2 particles with the Coulomb repulsion 1/r in a periodic 2D cell

2 identical classical particles lie in a periodic cell of area 2, which is a 1 : 2 rectangle. They and their images interact by v(r) = 1/r, in a uniform neutralizing background. Enclose e₀, the least value of the energy per particle e.

Bounds, including those on the frustration, are rounded outwards (lower ones down, upper ones up). Gaps come from the printed bounds.

The edges are 1, 2, and the wave exp(2πik·x) with indices (n₁ n₂) has k² = q/4, where q = 4n₁² + n₂². Take Ewald's split v = s + w with s = erfc(√π r)/r, and let a hat denote the Fourier transform. Then e = b + ½ Σ s(r) + ½ Σ m ŵ(k). The first sum is over a particle's partners and images, averaged over particles, and the second over k ≠ 0, with m = |Σ exp(2πik·x)|²/4. The constant is b = [−ŝ(0) − w(0)]/2 = −2. Both sums are nonnegative, and a particle's own images give 0.01219, so e₀ ≥ −1.9879.

A Bravais lattice fits if its reciprocal basis has integer indices with determinant ±2. The best found are:
basis | q | first three r (partners) | ½ Σ s | ½ Σ m ŵ | e, at most
(0 2) (1 1) | 4, 5 | 1 (2), 1.118 (4), 1.803 (4) | 0.02126742 | 0.02126742 | −1.95746516
(1 0) (0 2) | 4, 4 | 1 (4), 1.414 (4), 2 (4) | 0.024934 | 0.024934 | −1.95013
(0 1) (2 0) | 1, 16 | 0.5 (2), 1 (2), 1.5 (2) | 0.4325 | 0.4325 | −1.135
None of 303 numerical descents beats the first.

Following Delsarte and Yudin, move a function g(x) = Σ g_k cos(2πk·x)/2 from the first sum to the second. Both stay nonnegative if g lies below s summed over images and g_k ≥ −ŵ(k), and the bound rises by [g₀ − g(0)]/2. Linear programs find g, and Taylor bounds on boxes prove the inequality. Gaps are relative to the 0.0425 between b and the upper bound. Unused waves have g_k = 0, so their ½ Σ m ŵ is dropped, which is listed for the best trial on the same scale. The relaxed (dual) optimum can give an unused wave an impossible m ≤ −0.002, and the first with k² < 5.5 is named.
q up to | waves | lower bound | gap | dropped | violated | seconds
1 | 2 | −1.9788 | 50% | 50% | – | 0.05
4 | 6 | −1.96656 | 21% | 21% | – | 0.05
8 | 14 | −1.95747264 | 0.018% | under 0.1% | – | 0.05 (second of two passes)
13 | 20 | −1.95746574 | 0.0014% | under 0.1% | – | 0.05
So −1.95746574 ≤ e₀ ≤ −1.95746516. The smallest gaps also reflect the solver's tolerance, which tightens from row to row.

The waves of the best certificate, with m averaged over those related by symmetry (uncertified; 0 means zero within the solvers' tolerance):
indices | number | q | k | ŵ | ŵ + g_k | m, relaxed | m, trial
(0 1) | 2 | 1 | 0.500 | 0.420 | 0.00448 | 0 | 0
(0 2) | 2 | 4 | 1.000 | 0.0122 | 0 | 1 | 1
(1 0) | 2 | 4 | 1.000 | 0.0122 | 0.00026 | 0 | 0
(1 1) | 4 | 5 | 1.118 | 0.00454 | 0 | 1 | 1
(1 2) | 4 | 8 | 1.414 | 0.000278 | 0.00012 | 0 | 0
(0 3) | 2 | 9 | 1.500 | 0.000113 | 0.00094 | 0 | 0
(1 3) | 4 | 13 | 1.803 | 3.45×10⁻⁶ | 0 | 1 | 1

The infinite triangular crystal has e = −1.96051579. This cell provably frustrates it, by between 0.00305 and 0.00306 per particle.